The ground-state spin of Mn₈ as an 8-site fragment of the body-centred cubic lattice

Sites 1, 2, 3, 4, 6, 7, 8 are Mn³⁺ (s = 2); site 5 is Mn⁴⁺ (s = 3/2). H = Σ J Sᵢ·Sⱼ over 12 bonds (model values, cm⁻¹):
J = 40 on 1–5, 5–8
J = −8 on 3–6, 4–7
J = 4 on 1–2, 1–3, 1–4, 2–6, 2–7, 2–8, 3–8, 4–8
Without diagonalizing, which total spin from 1/2 to 31/2 has the least energy E(S)? M is the total Sᶻ.

Bounds are rounded outwards (lower ones down, upper ones up). Differences and the percentage come from the printed bounds.

Lieb–Mattis fails on the loop 1–2–6–3–1, with its 3 antiferromagnetic bonds. A best collinear state turns 3…7 down and frustrates 1–2, 2–8, for an energy −432 + 2×32 = −368 and |M| = 7/2. Others tie with it at |M| = 15/2.

S(A) sums the spins on the sites A, and a ⊗ b → c gives the sizes of two spins and of their sum. In a coupled state Sᵢ acts as gᵢS(A) (projection theorem), with g = 1 at first. Joining A to B adds the energy K times the product S(A)·S(B), where K = Σ J gᵢgⱼ over the bonds between them:
  Align S(1,8) to 4: g = 1/2.
  Align S(3,4) to 4: g = 1/2.
  Align S(6,7) to 4: g = 1/2.
  S(1,8) with S₅, 4 ⊗ 3/2 → 5/2: product (8.75 − 20 − 3.75)/2 = −7.5, K = 2×40×(1/2) = 40, energy −300; g scales by (20 − 7.5)/8.75 = 10/7 and −3/7.
  S₂ with S(6,7), 2 ⊗ 4 → 3: product (12 − 6 − 20)/2 = −7, K = 2×4×(1/2) = 4, energy −28; g scales by (6 − 7)/12 = −1/12 and 13/12.
  S(2,6,7) with S(3,4), 3 ⊗ 4 → 7: product (56 − 12 − 20)/2 = 12, K = −2×8×(1/2)×(13/24) = −13/3, energy −52; g scales by (12 + 12)/56 = 3/7 and 4/7.
  S(1,5,8) with S(2,3,4,6,7), 5/2 ⊗ 7 → 9/2: product (24.75 − 8.75 − 56)/2 = −20, K = 2×4×(−1/28)×(5/7) + 4×4×(2/7)×(5/7) = 150/49, energy −3000/49.
So min E ≤ −300 − 28 − 52 − 3000/49 = −21620/49, with S = 9/2. A matrix-product state certifies E(11/2) ≤ −452.6. Any sector with a lower bound above that is out.

Split H − 18M into solvable pieces, whose minima add up to a lower bound. M′ is a piece's own M:
  −8 S₃·S₆ is least at 2 ⊗ 2 → 4: 8×(−4) = −32; likewise S₄·S₇
  4 S₂·S(6,7) − 18M′ is least at 2 ⊗ 4 → 4: 4×(−3) − 18×4 = −84
  32 S₅·S(1,8) is least at 3/2 ⊗ 4 → 5/2: 32×(−7.5) = −240
  4 S(1,8)·S(2,5) is least at 4 ⊗ 7/2 → 1/2: 4×(−17.5) = −70
  4 S(1,8)·S(3,4,5) − 18M′ is least at 4 ⊗ 11/2 → 7/2: 4×(−20) − 18×(7/2) = −143
Bonds in several pieces get their full J: 32 + 2×4 = 40 on 1–5 (and bonds equivalent by symmetry). The pieces' fields total 18 on every site. The sum is −2×32 − 84 − 240 − 70 − 143 = −601, so at M = S, E(S) ≥ −601 + 18S. That reaches −452.6 at S ≈ 8.24, and excludes S ≥ 17/2.

A moment bound minimizes ⟨H⟩ requiring only ⟨O†O⟩ ≥ 0 for spin polynomials O of a given degree (at degree 3, scalars and vectors on connected sites), and that S² acts as S(S+1) in the moments used. Optimality adds two facts about a sector's lowest state: ⟨[H, Sᵢ·Sⱼ×Sₖ]⟩ = 0, and ⟨[O, [H, O]]⟩ ≥ 0 for O = Σ c Sᵢ·Sⱼ. Certified bounds on E(S) (costs are for S = 11/2), with a dash where one wasn't run:
S | multiplets | degree 1 (14 moments, <0.1 s) ≥ | degree 2 (168, <0.1 s) ≥ | + optimality (168, 0.1 s) ≥ | + degree 3 (757, 0.7 s) ≥ | trial ≤
1/2 | 1820 | −556.61 | −431.53 | – | – | –
3/2 | 3340 | −560.67 | −435.16 | – | – | –
5/2 | 4340 | −566.06 | −440.01 | – | – | –
7/2 | 4725 | −573.54 | −446.62 | – | – | –
9/2 | 4535 | −583.07 | −453.06 | −452.82 | −452.07 | −452.01
11/2 | 3920 | −592.18 | −453.57 | −453.43 | −452.65 | −452.60
13/2 | 3080 | −593.90 | −447.66 | −447.55 | −446.69 | −446.65
15/2 | 2205 | −588.73 | −435.34 | – | – | –
The spins not listed are already excluded.

Degree 1 removes none; degree 2 removes S = 1/2 to 7/2, 13/2 and 15/2; optimality removes none; degree 3 removes S = 9/2. E(11/2) is enclosed to 0.05 cm⁻¹ (0.011% of 452.6). So the ground state has S = 11/2, and not the collinear 7/2 or 15/2. The lowest level of another spin lies between −452.07 + 452.6 = 0.53 and −452.01 + 452.65 = 0.64 cm⁻¹ higher.

Uncertified mean ⟨Sᶻᵢ⟩ at M = S = 11/2 in the last relaxation (trial state in brackets): −1.12 (−1.12) on {1,8}, −0.32 (−0.32) on {2}, 1.82 (1.83) on {3,4}, 0.73 (0.73) on {5}, 1.84 (1.84) on {6,7}. Over all sites they add up to M, apart from rounding.